Excited levels of a sum of two powers, bounded by tangent power laws

In the continuum in three dimensions, H = −∇² + V(r) (ħ = 1, mass ½), with V(r) = r² + √r. A level (n,ℓ) has n radial nodes and angular momentum ℓ. Bound (0,5), (1,4), (3,1), (0,6), (4,0), (1,5), (3,4), (2,8) and (0,20), with errors relative to each level's kinetic energy.

Bounds are rounded outwards (lower ones down, upper ones up). Errors and gaps come from the printed numbers.

Here V′ = 0.5/√r + 2r is positive, and V″ = 2 − 0.25/r^(3/2). If V is a convex function of h(r), each tangent c + a h lies below V and bounds every level from below, by min–max. Concavity gives upper bounds. Any contact radius t is valid. The tables round the best t, and give the tangent's a and c, the level in the potential a h, and the bound that results. Errors are measured from the middle of the node count's intervals, in the last table.

For h = −1/r, rV″ + 2V′ = 0.75/√r + 6r is positive, so V is convex in h. Then a = 0.5t^(3/2) + 2t³ and c = 1.5√t + 3t². The Coulomb levels give E ≥ c − 0.25a²/N², with N = n + ℓ + 1. This is best where t³V′ = 0.5t^(5/2) + 2t⁴ equals 2N².
level | N | t | a | c | level of a h | lower | error
(0,5) | 6 | 2.4 | 29.507 | 19.604 | −6.046 | 13.55 | 15%
(1,4) | 6 | 2.4 | 29.507 | 19.604 | −6.046 | 13.55 | 39%
(3,1) | 5 | 2.2 | 22.928 | 16.745 | −5.257 | 11.48 | 81%
(0,6) | 7 | 2.6 | 37.24819 | 22.69868 | −7.07871 | 15.61 | 13%
(4,0) | 5 | 2.2 | 22.928 | 16.745 | −5.257 | 11.48 | 94%
(1,5) | 7 | 2.6 | 37.24819 | 22.69868 | −7.07871 | 15.61 | 35%
(3,4) | 8 | 2.8 | 46.247 | 26.03 | −8.35 | 17.6 | 61%
(2,8) | 11 | 3.3 | 74.87 | 35.39 | −11.58 | 23.8 | 37%
(0,20) | 21 | 4.6 | 199.6 | 66.70 | −22.59 | 44.1 | 4.8%

For h = r², rV″ − V′ = −0.75/√r is negative, so V is concave in h. Then a = 0.25/t^(3/2) + 1 and c = 0.75√t. The oscillator gives E ≤ c + M√a, with M = 4n + 2ℓ + 3. This is best where t³V′ = 0.5t^(5/2) + 2t⁴ equals 0.5M².
level | M | t | a | c | level of a h | upper | error
(0,5) | 13 | 2.5 | 1.06325 | 1.1859 | 13.4048 | 14.591 | 0.35%
(1,4) | 15 | 2.7 | 1.05635 | 1.2324 | 15.4168 | 16.650 | 0.84%
(3,1) | 17 | 2.9 | 1.0506 | 1.277 | 17.425 | 18.71 | 1.7%
(0,6) | 15 | 2.7 | 1.05635 | 1.2324 | 15.4168 | 16.650 | 0.28%
(4,0) | 19 | 3 | 1.0481 | 1.299 | 19.452 | 20.76 | 1.7%
(1,5) | 17 | 2.9 | 1.05062 | 1.2772 | 17.4250 | 18.703 | 0.68%
(3,4) | 23 | 3.4 | 1.0399 | 1.383 | 23.454 | 24.84 | 0.96%
(2,8) | 27 | 3.6 | 1.03660 | 1.4230 | 27.4897 | 28.913 | 0.50%
(0,20) | 43 | 4.6 | 1.025340 | 1.60857 | 43.54140 | 45.1500 | 0.043%

For h = √r, rV″ + V′/2 = 3r is positive, so V is convex in h. Then a = 1 + 4t^(3/2) and c = −3t². By scaling, E ≥ c + ε a^(4/5), where ε is a node-count bound for −∇² + √r.
level | ε | t | a | c | level of a h | lower | error
(0,5) | 3.4424 | 2.5 | 16.811 | −18.750 | 32.911 | 14.16 | 6.1%
(1,4) | 3.5727 | 2.6 | 17.7695 | −20.280 | 35.706 | 15.42 | 15%
(3,1) | 3.6473 | 2.7 | 18.746 | −21.870 | 38.045 | 16.17 | 28%
(0,6) | 3.6515 | 2.7 | 18.746 | −21.870 | 38.089 | 16.21 | 5.4%
(4,0) | 3.7933 | 2.8 | 19.74118 | −23.5200 | 41.2397 | 17.71 | 30%
(1,5) | 3.7704 | 2.8 | 19.7412 | −23.520 | 40.991 | 17.47 | 13%
(3,4) | 4.1726 | 3.2 | 23.90 | −30.72 | 52.86 | 22.1 | 22%
(2,8) | 4.5307 | 3.5 | 27.192 | −36.75 | 63.64 | 26.8 | 15%
(0,20) | 5.6053 | 4.6 | 40.4636 | −63.480 | 108.206 | 44.72 | 1.9%

A validated node count gives the true levels. They are shown with the gap between the best bounds above, the uncertified kinetic energy and mean radius, and the local power 1 + rV″/V′ there:
level | E between | envelope gap | ⟨T⟩ | ⟨r⟩ | power
(0,5) | 14.5675 and 14.5676 | 6.4% | 6.70 | 2.46 | 1.91
(1,4) | 16.5852 and 16.5853 | 16% | 7.70 | 2.57 | 1.91
(3,1) | 18.565 and 18.566 | 29% | 8.70 | 2.62 | 1.92
(0,6) | 16.6284 and 16.6285 | 5.7% | 7.71 | 2.66 | 1.92
(4,0) | 20.592 and 20.593 | 31% | 9.70 | 2.75 | 1.92
(1,5) | 18.6441 and 18.6442 | 14% | 8.71 | 2.76 | 1.92
(3,4) | 24.727 and 24.728 | 23% | 11.7 | 3.12 | 1.93
(2,8) | 28.8439 and 28.8440 | 15% | 13.7 | 3.48 | 1.94
(0,20) | 45.14056 and 45.14058 | 2.0% | 21.8 | 4.58 | 1.96

Of the eight steps between these levels in order of energy, the envelopes prove (0,5) < (1,4), (4,0) < (3,4), (3,4) < (2,8) and (2,8) < (0,20). Convexity in −1/r itself (Baumgartner–Grosse–Martin) puts (1,4) above (0,5), (4,0) above (3,1) and (1,5) above (0,6), in fact by 2.0, 2.0 and 2.0. Concavity in r² puts (1,4) below (0,6), in fact by 0.043.